A sum of squares for a Heisenberg magnet on a graph of eight sites and eight bonds

Site i has spin sᵢ and spin vector Sᵢ (ħ = 1). Enclose the lowest eigenvalue E₀ of
  (a) H = S₁·S₂ + 5S₁·S₃ + 5S₂·S₄ + 2S₃·S₅ + 2S₄·S₆ + S₅·S₆ + 5S₅·S₇ + 5S₆·S₈, with all spins 1/2
  (b) H = 3S₁·S₂ + 2S₁·S₃ + 2S₂·S₄ + S₃·S₅ + S₄·S₆ + 3S₅·S₆ + 3S₅·S₇ + 3S₆·S₈, with all spins 1/2

Bounds are rounded outwards (lower ones down, upper ones up). Percentages come from the rounded numbers as printed.

(a) The aim is to write the energy as a constant plus squares A†A, whose means cannot be negative. Write [i j] for 4Sᵢ·Sⱼ. For spins ½, [i j]² = 3 − 2[i j] and [i j][j k] + [j k][i j] = 2[i k]. H is unchanged by the site permutation (1 2)(3 4)(5 6)(7 8). Average the ground state over the group that this generates, and write ≃ between operators that then have equal means. Let K = 4H ≃ [1 2] + 10[1 3] + 4[3 5] + [5 6] + 10[5 7], and take
  A₁ = [4 6] + 2[4 8]
    A₁² = 15 − 2[4 6] + 4[6 8] − 8[4 8] ≃ 15 − 2[3 5] + 4[5 7] − 8[3 7]
  A₂ = [1 2] + [2 3]
    A₂² = 6 − 2[1 2] + 2[1 3] − 2[2 3] ≃ 6 − 2[1 2] + 2[1 3] − 2[1 4]
  A₃ = 12 + 2[4 6] + [5 6] + 4[6 8]
    A₃² = 207 + 40[4 6] + 22[5 6] + 64[6 8] + 4[4 5] + 16[4 8] + 8[5 8] ≃ 207 + 40[3 5] + 22[5 6] + 64[5 7] + 4[3 6] + 16[3 7] + 8[5 8]
  A₄ = 9 + [1 2] + 3[2 4]
    A₄² = 111 + 16[1 2] + 36[2 4] + 6[1 4] ≃ 111 + 16[1 2] + 36[1 3] + 6[1 4]
  A₅ = 5[5 6] + 4[6 7]
    A₅² = 123 − 50[5 6] + 40[5 7] − 32[6 7] ≃ 123 − 50[5 6] + 40[5 7] − 32[5 8]
Let W = 8A₁² + 6A₂² + 4A₃² + 3A₄² + A₅², and compare it with the energy term by term:
operator | coefficient in W | in 36K
[1 2] | 6·(−2) + 3·16 = 36 | 36
[1 3] | 6·2 + 3·36 = 120 | 360
[3 5] | 8·(−2) + 4·40 = 144 | 144
[5 6] | 4·22 − 50 = 38 | 36
[5 7] | 8·4 + 4·64 + 40 = 328 | 360
[3 7] | 8·(−8) + 4·16 = 0 | 0
[1 4] | 6·(−2) + 3·6 = 6 | 0
[3 6] | 4·4 = 16 | 0
[5 8] | 4·8 − 32 = 0 | 0
1 | 8·15 + 6·6 + 4·207 + 3·111 + 123 = 1440 | 0
So 36K ≃ W − 1440 + 240[1 3] − 2[5 6] + 32[5 7] − 6[1 4] − 16[3 6]. As ⟨W⟩ ≥ 0 and each bracket is −3 or 1, 4E₀ ≥ (−1440 − 720 − 2 − 96 − 6 − 16)/36 = −190/3 ≥ −63.3334.

For an upper bound, take 5a − b, where a = (1,3)(2,4)(5,7)(6,8), b = (1,3)(2,8)(4,6)(5,7) are products of singlets (↑↓ − ↓↑)/√2. Between two of them, Sᵢ·Sⱼ is −3/4 or 3/4 times the overlap if their bonds link i to j in an odd or even number of steps, and otherwise 0. So
  ⟨a|H|a⟩ = (3/4)(−5 − 5 − 5 − 5) = −15
  ⟨a|b⟩ = −1/2, ⟨a|H|b⟩ = (−3/8)(−5 − 5 − 2 − 5 − 5) = 33/4
  ⟨b|H|b⟩ = (3/4)(−5 − 2 − 5) = −9
and ⟨H⟩ = [25·(−15) − 10·(33/4) − 9]/[25 − 10·(−1/2) + 1] = −933/62 ≤ −15.0483.

Hence −15.8334 ≤ E₀ ≤ −15.0483, a gap of 5.2% of the trial energy's depth below the spectrum's mean (at 0). Numerically (uncertified) E₀ ≈ −15.2059, so the lower bound has 80% of the slack.

(b) Average as before. Let K = 4H ≃ 3[1 2] + 4[1 3] + 2[3 5] + 3[5 6] + 6[5 7], and take
  A₁ = 7 + [4 6] + [5 6] + 2[6 8]
    A₁² = 67 + 12[4 6] + 12[5 6] + 20[6 8] + 2[4 5] + 4[4 8] + 4[5 8] ≃ 67 + 12[3 5] + 12[5 6] + 20[5 7] + 2[3 6] + 4[3 7] + 4[5 8]
  A₂ = 11 + 2[1 2] + 3[1 3]
    A₂² = 160 + 36[1 2] + 48[1 3] + 12[2 3] ≃ 160 + 36[1 2] + 48[1 3] + 12[1 4]
  A₃ = [3 5] + [3 7]
    A₃² = 6 − 2[3 5] + 2[5 7] − 2[3 7]
Let W = 3A₁² + A₂² + 6A₃²:
operator | in W | in 12K
[1 2] | 36 | 36
[1 3] | 48 | 48
[3 5] | 3·12 + 6·(−2) = 24 | 24
[5 6] | 3·12 = 36 | 36
[5 7] | 3·20 + 6·2 = 72 | 72
[3 6] | 3·2 = 6 | 0
[3 7] | 3·4 + 6·(−2) = 0 | 0
[5 8] | 3·4 = 12 | 0
[1 4] | 12 | 0
1 | 3·67 + 160 + 6·6 = 397 | 0
So 12K ≃ W − 397 − 6[3 6] − 12[5 8] − 12[1 4]. Thus 4E₀ ≥ (−397 − 6 − 12 − 12)/12 = −427/12 ≥ −35.5834.

For an upper bound, take 3a + 4b + 2c, where a = (1,2)(3,4)(5,7)(6,8), b = (1,3)(2,4)(5,7)(6,8), c = (1,3)(2,4)(5,6)(7,8). So
  ⟨a|H|a⟩ = (3/4)(−3 − 3 − 3) = −27/4
  ⟨a|b⟩ = 1/2, ⟨a|H|b⟩ = (3/8)(−3 − 2 − 2 − 3 − 3) = −39/8
  ⟨a|c⟩ = 1/4, ⟨a|H|c⟩ = (3/16)(−3 − 2 − 2 − 3 − 3 − 3) = −3
  ⟨b|H|b⟩ = (3/4)(−2 − 2 − 3 − 3) = −15/2
  ⟨b|c⟩ = 1/2, ⟨b|H|c⟩ = (3/8)(−2 − 2 − 3 − 3 − 3) = −39/8
  ⟨c|H|c⟩ = (3/4)(−2 − 2 − 3) = −21/4
and ⟨H⟩ = [9·(−27/4) + 24·(−39/8) + 12·(−3) + 16·(−15/2) + 16·(−39/8) + 4·(−21/4)]/[9 + 24·(1/2) + 12·(1/4) + 16 + 16·(1/2) + 4] = −1731/208 ≤ −8.3221.

Hence −8.8959 ≤ E₀ ≤ −8.3221, a gap of 6.9% of the trial energy's depth below the spectrum's mean (at 0). Numerically E₀ ≈ −8.5191, so the lower bound has 66% of the slack.